CH₃ torsion in fluoro(methyl)germane: the A–E splitting

The CH₃ group of fluoro(methyl)germane (SMILES [CH3][GeH2][F]) turns about its C–Ge bond. In cm⁻¹, on 2π-periodic functions,

H = −5.62 d²/dφ² + V, V = 333(1 − cos 3φ)/2 + (1 − cos 6φ)/2.

V was fitted to MP2/def2-TZVPP energies along a relaxed scan, and F = 5.62 comes from the reduced moment of inertia; the rounded numbers define H.

H mixes the waves exp(imφ) only within a class of m modulo 3. Let E_A and E_E be the lowest levels for m ≡ 0 and m ≡ 1, and bound δ = E_E − E_A. All claims are about this model, not about experiment.

Bounds, including derived ones, are rounded outwards (lower ones down, upper ones up). Widths, ratios and the difference of two Ritz values come from the printed numbers.

With c = cos 3φ, V = 167.5 − 166.5c − c² ≥ 0. The positive function exp(bc) has local energy Hψ/ψ = V + 50.58(bc − b²(1 − c²)). At b = 1.16 that is 99.43955 − 107.8272c + 67.06045c², least at c = 0.804, so by Barta's inequality both levels are at least 56.09.

In plane waves the diagonal is 5.62m² + 167, and m is coupled to m ± 3 by −83.25 and to m ± 6 by −0.25. For E_E keep the 3 waves m = −2, 1, 4, whose diagonal entries are 189.48, 172.62, 256.92. The lowest eigenvector of this block is about (0.550, 0.760, 0.347), and gives E_E ≤ 74.4.

Since V ≥ 0 and E_E ≤ 74.4, on the omitted waves H − E_E is at least the diagonal matrix 5.62m² − 74.4, which is 66.1 at m = −5, 200.98 at m = 7, 285.28 at m = −8 and 487.6 at m = 10, and larger beyond. Eliminating them (a Schur complement) therefore takes at most Σₘ H_am H_mb/(5.62m² − 74.4) from the block, as a matrix in a and b. The corners lose 83.25²/66.1 + 0.25²/285.28 = 104.85 at m = −2 and 83.25²/200.98 + 0.25²/487.6 = 34.484 at m = 4; the off-diagonal entries beside them lose 0.315 and 0.104, and the diagonal loses 0.00126 at m = 1. With 23.3 subtracted from its diagonal, the lowered block has the positive pivots 61.33, 35.46, 1.6. So E_E ≥ 23.3.

Keeping more waves of least |m| in each class gives:

waves | E_A | E_E | δ | width/final δ | time
1 | ≤ 167.0 | ≤ 172.7 | no bound | – | 1 ms
3 | [47.6, 71.8] | [23.3, 74.4] | [−49, 27] | 2400 | 7 ms
5 | [61.63, 62.24] | [61.4, 62.6] | [−0.9, 1.0] | 61 | 20 ms
7 | [61.8112, 61.8189] | [61.839, 61.859] | [0.020, 0.048] | 0.90 | 30 ms
9 | [61.812596, 61.812639] | [61.84385, 61.84400] | [0.03121, 0.03141] | 0.0064 | 50 ms
11 | [61.81260128, 61.81260141] | [61.84387487, 61.84387534] | [0.03127346, 0.03127406] | 1.9×10⁻⁵ | 60 ms

With 1 wave the omitted floor, 50.58 at |m| = 3, is not above the rounded upper bound 167, so E_A has no Schur bound. Barta's bound misses E_A by 5.7, or 180 times δ, and the Schur bound overtakes it with 5 waves. The two levels' brackets separate with 7 waves. The difference of two Ritz values is no bound: with 5 waves it is 0.36. For fluoro(methyl)germane the splitting is 937.55 to 937.58 MHz, 0.00556 of the free rotor's value 5.62 cm⁻¹.

Changing one thing at a time:

change | waves | E_A | δ | lower end/0.03127346
CD₃ (F = 3.01) | 15 | [45.956, 45.957] | [0.0006359, 0.0006360] | 0.0203
CT₃ (F = 2.13) | 17 | [38.910, 38.911] | [4.159×10⁻⁵, 4.160×10⁻⁵] | 0.00133
cos 6φ term dropped | 11 | [61.524, 61.525] | [0.0315567, 0.0315573] | 1.01
coefficient 333 lowered to 280 | 11 | [56.399, 56.400] | [0.06372, 0.06373] | 2.04
coefficient 333 raised to 380 | 11 | [66.251, 66.252] | [0.01726, 0.01727] | 0.552

Without the term in cos 6φ H is Mathieu's operator with q = 333/50.58 ≈ 6.58363. The deep-well formula 303.48·√(2/π)·q^(3/4)·exp(−4√q) gives 0.03472, which is 1.10 times the certified 0.0315567.

Gaps and ratios use the printed bounds unless stated. Intermediate decimals and uncertified values are each rounded from full precision. The final splitting is the row with 11 waves.